Error bounds on the dipole moment μ_z of carbon monosulfide

Carbon monosulfide, CS, has a bond of 1.53 Å, with z pointing from C to S. Ĥ is the Coulomb Hamiltonian of 10 electrons (12 more are frozen) in 8 orbitals: 5σ² 6σ² 7σ² 2π⁴ of Hartree–Fock (RHF) in cc-pVTZ, and the span of their 3 most occupied MP2 natural virtuals. Its rounded integrals define a finite-basis problem, not the continuum one. Energies are in mEh, with totals counted from E(RHF) = −435.353 Eh. The Fock levels are 5σ −1102 (59% on S), 6σ −691 (67% on S), 7σ −469 (78% on C), 2π −463 (72% on S), 3π 132 (70% on C) and 8σ 463 (55% on S). Percentages are uncertified weights of orbitals on atoms and, below, of vectors in excitations i → a of the RHF determinant (only the largest are listed).

ψ is the lowest of 328 ¹A₁ states (in C₂v), and A is the dipole moment μ_z, Σqz over all charges q, about the centre of nuclear charge (in D). Operators are projected on these states. Enclose ⟨A⟩ in ψ from the means E, a and standard deviations σ, Δ of Ĥ, A in trial states φ: configuration interaction truncated by excitation rank. A sharp floor under the second level may be used. Bounds are rounded outwards. Widths are taken from the printed bounds; other table entries, intermediate steps and diagnostics use unrounded values.

As an exception, ratios quoted in the text come from the printed numbers. Bounds on sin θ and the margin after ± are rounded up, and the worst-case cos θ down.

The one-electron matrix of A has the rounded eigenvalues −5.04, −2.36 (×2), −0.59, 3.1, 4.43 (×2), 7.5, and the frozen electrons add −9.35. Filling the unrounded ones from either end with 5 pairs gives A₋ = −23.9 ≤ A ≤ A₊ = 28.4. Shell by shell, RHF gives −9.355 (frozen electrons) + 2×1.028 (5σ) − 2×0.680 (6σ) + 2×4.801 (7σ) + 4×0.161 (2π) ≈ 1.59. The determinant's Δ² = 4×3.28² (2π → 3π) + 2×2.33² (7σ → 8σ) + 2×1.65² (6σ → 8σ) + … ≈ 7.74², and its σ² = 375² is 34% 2π² → 3π², 19% 7σ 2π → 3π 8σ and 11% 6σ 2π → 3π 8σ. The second ¹A₁ level (93% 2π → 3π), rounded down, is β = 172. A verified Cholesky factorization of Ĥ − β plus a rank-one term proves that only ψ lies below it (this step needs the whole matrix, and is not timed below).

Write ψ = φ cos θ + χ sin θ, with χ ⊥ φ. Any admixture of levels above β adds to the spread of φ's energy, so (Temple, Eckart) tan θ ≤ σ/(β − E), which for CISD is 138.2/(172 + 92.2): at worst, sin θ = 0.464 and cos θ = 0.8858. If B ⪰ 0 has mean b in φ, Cauchy–Schwarz gives ⟨B⟩ ≥ ⟨ψ|B|φ⟩²/b ≥ (b cos θ − Δ sin θ)²/b for a positive bracket (Weinhold). Here a = 2.07 and Δ = 6.110. For B = A + 23.9 the bracket is 25.97×0.8858 − 6.110×0.464 = 20.17, so ⟨A⟩ ≥ −23.9 + 20.17²/25.97 ≈ −8.3. For B = 28.4 − A the bracket is 26.33×0.8858 − 6.110×0.464 = 20.49, so ⟨A⟩ ≤ 28.4 − 20.49²/26.33 ≈ 12.5. Without Δ, the bound a ± (A₊ − A₋) sin θ = 2.07 ± 24.3 is 2.3 times as wide.

The same steps for each trial state, with the milliseconds taken to find it, give:
φ | dimension | ms | E | σ | a | Δ | sin θ ≤ | lower | upper
RHF | 1 | <0.1 | 0.0 | 375 | 1.59 | 7.74 | 0.909 | −23.4 | 27.8
CISD | 44 | 0.2 | −92.2 | 138 | 2.07 | 6.11 | 0.464 | −8.3 | 12.5
CISDT | 127 | 1 | −94.6 | 116 | 1.87 | 6.01 | 0.398 | −6.4 | 10.3
CISDTQ | 251 | 3 | −100.1 | 33.0 | 1.98 | 5.79 | 0.121 | 0.2 | 3.8
CISDTQ5 | 309 | 4 | −100.4 | 14.1 | 1.96 | 5.77 | 0.0517 | 1.2 | 2.7

Every interval contains the RHF value, 1.59, so the direction of the correlation shift is not decided. ⟨A⟩ is positive, as CISDTQ is the first to prove, so that the C end is the negative one. The width at CISDTQ5 is 4.0 times 0.379, the distance from RHF's 1.585 to the uncertified true 1.964.

Diagonalization (uncertified) gives E₀ = −100.48 and ⟨A⟩ = 1.964, and locates the slack. For some of the trial states, the table compares the bound on sin θ that an exact E₀ would allow with the true value, and then shows what the error χ is made of and how much it changes ⟨A⟩:
φ | E − E₀ | Eckart's √((E − E₀)/(β − E₀)) | true sin θ | χ | unsigned cosine of χ and (A − a)φ | linear term, sin 2θ ⟨χ, Aφ⟩ | ⟨A⟩ − a
CISD | 8.3 | 0.18 | 0.068 | 58% quadruples | 0.14 | −0.12 | −0.11
CISDT | 5.9 | 0.15 | 0.056 | 83% quadruples | 0.14 | 0.097 | 0.092
CISDTQ | 0.37 | 0.037 | 0.012 | 76% 5-fold excitations | 0.15 | −0.021 | −0.020
CISDTQ5 | 0.064 | 0.016 | 0.0047 | 96% 6-fold excitations | 0.056 | 0.0030 | 0.0030

At CISDT, the bound on sin θ is 7.1 times the truth: it allows for an error only 272 above E₀, while the root-mean-square excitation is 2050. For CISDT, (A − a)φ is 82% singles and χ mainly quadruples, and taking the two as parallel overstates the linear term 7.1-fold.

With CISDTQ5's sin θ ≤ 0.0517, other observables are bounded too:
observable | range | RHF | a | Δ | lower | upper
quadrupole moment Θ_zz, ½Σq(3z² − r²) over all charges q, about the centre of nuclear charge (in ea₀²) | [−19.2, 14.8] | −1.44 | −1.66 | 3.85 | −2.11 | −1.22
number of promoted electrons, the total occupation of the orbitals that RHF leaves empty | [0, 6] | 0 | 0.16 | 0.569 | 0.11 | 0.24

Varying C–S, with new orbitals, CISDTQ5 gives:
C–S | β − E | σ | sin θ ≤ | range | a | Δ | lower | upper
1.30 Å | 358 | 12.2 | 0.0342 | [−23.3, 23.7] | 2.90 | 5.19 | 2.51 | 3.28
1.53 Å | 272 | 14.1 | 0.0517 | [−23.9, 28.4] | 2.0 | 5.77 | 1.2 | 2.7
1.80 Å | 193 | 13.2 | 0.0681 | [−24.6, 34.4] | 0.9 | 6.32 | −0.1 | 1.9
2.10 Å | 134 | 13.7 | 0.102 | [−25.9, 40.2] | −0.2 | 6.72 | −1.9 | 1.6
2.40 Å | 124 | 8.88 | 0.0717 | [−27.5, 42.9] | −1.6 | 6.83 | −2.8 | −0.4

So ⟨A⟩ has opposite signs at 1.53 Å and 2.40 Å.